Ground-state bootstrap of coupled anharmonic modes

On the whole of ℝ³, with ħ = 1, H = ½(p_x² + p_y² + p_z²) + V and
  V = −0.5(x² + y² + z²) + 0.5(x⁴ + y⁴ + z⁴) + 0.25(xy + yz) + x².
Bound the ground energy E₀ on both sides.

Bounds, including derived ones, are rounded outwards (lower ones down, upper ones up). Widths and growth factors come from the printed numbers, and keep two significant digits.

Expanded, V = 0.5x⁴ + 0.5y⁴ + 0.5z⁴ + 0.5x² + 0.25xy − 0.5y² + 0.25yz − 0.5z². The ground state is invariant under (x, y, z) → (−x, −y, −z). The partial derivatives of V are
  V_x = 2x³ + x + 0.25y
  V_y = 2y³ + 0.25x − y + 0.25z
  V_z = 2z³ + 0.25y − z
Stationarity, ⟨[H, O]⟩ = 0, gives
  O = xp_x: ⟨p_x²⟩ = 2⟨x⁴⟩ + ⟨x²⟩ + 0.25⟨xy⟩
  O = yp_y: ⟨p_y²⟩ = 2⟨y⁴⟩ + 0.25⟨xy⟩ − ⟨y²⟩ + 0.25⟨yz⟩
  O = zp_z: ⟨p_z²⟩ = 2⟨z⁴⟩ + 0.25⟨yz⟩ − ⟨z²⟩
  O = xp_y − yp_x: −2⟨x³y⟩ + 2⟨xy³⟩ + 0.25⟨x²⟩ − 2⟨xy⟩ + 0.25⟨xz⟩ − 0.25⟨y²⟩ = 0
  O = xp_z − zp_x: −2⟨x³z⟩ + 2⟨xz³⟩ + 0.25⟨xy⟩ − 2⟨xz⟩ − 0.25⟨yz⟩ = 0
So E₀ = ⟨ε⟩, with ε = 1.5x⁴ + 1.5y⁴ + 1.5z⁴ + x² + 0.5xy − y² + 0.5yz − z².

Every state has ⟨O†O⟩ ≥ 0, and the ground state also has ⟨O†[H, O]⟩ ≥ 0, as O cannot lower its energy. For O = ∂_x + W, with a polynomial W, these are ⟨P⟩ ≥ 0 and ⟨N⟩ ≥ 0, where
  P = xV_x + W² − W_x, N = ½V_xx − 2WV_x + 0.5|∇W|², and likewise in the other variables.

From below:
  O = ∂_x + 1.3x + 0.1y: P₁ = 2x⁴ + 2.69x² + 0.51xy + 0.01y² − 1.3
  O = ∂_y + 0.1x + 0.7y + 0.2z: P₂ = 2y⁴ + 0.01x² + 0.39xy + 0.04xz − 0.51y² + 0.53yz + 0.04z² − 0.7
  O = ∂_z + 0.2y + 0.7z: P₃ = 2z⁴ + 0.04y² + 0.53yz − 0.51z² − 0.7
  ε − 0.5P₁ − 0.5P₂ − 0.5P₃ = 0.5x⁴ + 0.5y⁴ + 0.5z⁴ − 0.35x² + 0.05xy − 0.02xz − 0.77y² − 0.03yz − 0.765z² + 1.35
This equals 0.64 + vᵀGv, where the positive pivots of G's Gaussian elimination show that it is a sum of squares:
  v = (z², yz, y², xz, xy, x², 1), G = [0.5, 0, −0.01, 0, −0.015, −0.02, −0.3825; 0, 0.02, 0, 0.015, −0.0064, 0.017, −0.015; −0.01, 0, 0.5, 0.0064, 0, −0.02, −0.385; 0, 0.015, 0.0064, 0.04, −0.017, 0, −0.01; −0.015, −0.0064, 0, −0.017, 0.04, 0, 0.025; −0.02, 0.017, −0.02, 0, 0, 0.5, −0.175; −0.3825, −0.015, −0.385, −0.01, 0.025, −0.175, 0.71], pivots ≈ 0.50, 0.020, 0.50, 0.029, 0.032, 0.48, 0.016
Hence E₀ ≥ 0.64.

From above:
  O = ∂_x + 2x: N₄ = −8x⁴ − x² − xy + 2.5
  O = ∂_y + 2.3y + 0.1z: N₅ = −9.2y⁴ − 0.4y³z − 1.15xy − 0.05xz + 7.6y² − 0.95yz − 0.05z² + 2.15
  O = ∂_z + 0.1y + 2.2z: N₆ = −0.4yz³ − 8.8z⁴ − 0.05y² − 0.9yz + 7.4z² + 1.925
  −ε − 0.3N₄ − 0.2N₅ − 0.2N₆ = 0.9x⁴ + 0.34y⁴ + 0.08y³z + 0.08yz³ + 0.26z⁴ − 0.7x² + 0.03xy + 0.01xz − 0.51y² − 0.13yz − 0.47z² − 1.565
This equals −2.16 + vᵀGv:
  v = (z², yz, y², xz, xy, x², 1), G = [0.26, 0.04, −0.009, 0, −0.007, −0.01, −0.235; 0.04, 0.018, 0.04, 0.007, 0.0019, −0.005, −0.065; −0.009, 0.04, 0.34, −0.0019, 0, −0.01, −0.255; 0, 0.007, −0.0019, 0.02, 0.005, 0, 0.005; −0.007, 0.0019, 0, 0.005, 0.02, 0, 0.015; −0.01, −0.005, −0.01, 0, 0, 0.9, −0.35; −0.235, −0.065, −0.255, 0.005, 0.015, −0.35, 0.595], pivots ≈ 0.26, 0.012, 0.20, 0.012, 0.018, 0.90, 0.025
Hence E₀ ≤ 2.16.

Give weight 1 to x, y and z and weight 2 to each momentum. Both conditions, for all O up to a total weight, and stationarity, for products of two such O, form a semidefinite program in the moments. Its least and greatest ⟨H⟩ bound E₀, and its duals are checked exactly. The width between the bounds is relative to the zero-point energy, E₀ − min V ≈ 1.75.

constraints | free moments | lower | upper | width | seconds
⟨V⟩ with position moments only | 21 | −0.4099 | none | — | 0.02
weight 2, without ⟨O†[H, O]⟩ ≥ 0 | 18 | 0.70 | none | — | 0.02
weight 2 (13 operators) | 18 | 0.70 | 2.08 | 0.79 | 0.05
weight 3 (32 operators) | 52 | 1.334 | 1.46 | 0.072 | 0.3
weight 4 (71 operators) | 109 | 1.344726 | 1.3484 | 0.0021 | 3
weight 5 (140 operators) | 225 | 1.34478949 | 1.344801 | 6.6×10⁻⁶ | 44

Trial states give E₀ ≤ 1.3539 (Hartree product) and E₀ ≤ 1.34478979 (24 oscillator states a variable). The bootstrap's upper bound passes the first at weight 4.

With constraints left out at weight 4, each bound's distance from the opposite end of the best interval, [1.34478949, 1.34478979], grows by the factor in brackets:

restriction | lower | upper
momenta appear in no product | 1.326 (×290) | 2.05 (×200)
no product of two momenta | 1.34420 (×9.2) | 1.3486 (×1.1)
⟨O†O⟩ only to weight 3 | 1.3348 (×160) | 1.403 (×16)
no O of weight 4 acts on x | 1.34408 (×11) | 1.358 (×3.7)
no O of weight 4 acts on z | 1.3399 (×77) | 1.399 (×15)

The same constraints bound other means. The further columns are uncertified.

mean of | certified at weight 4 | a loose optimum at weight 2, without ⟨O†[H, O]⟩ ≥ 0 | Hartree product state
x² | [0.30707, 0.30740] | 0.3847 | 0.31
y² | [0.4531, 0.4581] | 0.77 | 0.45
z² | [0.4508, 0.4558] | 0.76 | 0.45
xy | [−0.02599, −0.02533] | −0.074 | 0 within 10⁻⁴
yz | [−0.0486, −0.0444] | −0.20 | 0 within 10⁻⁴
xz | [0.00337, 0.00399] | 0.025 | 0 within 10⁻⁴
x⁴ | [0.26260, 0.26291] | 0.1480 | 0.26
p_x² | [0.82620, 0.82646] | 0.66 | 0.83

The loose optimum has ⟨x⁴⟩/⟨x²⟩² = 1.00, as if |x| took a single value, while the true ratio is in [2.778, 2.789]. The covariance of x and y is in [−0.02599, −0.02533], so they are anticorrelated. The variance of y is at least 0.453, so the dipole sum rule makes its polarizability at least 4 × 0.453² ≥ 0.820.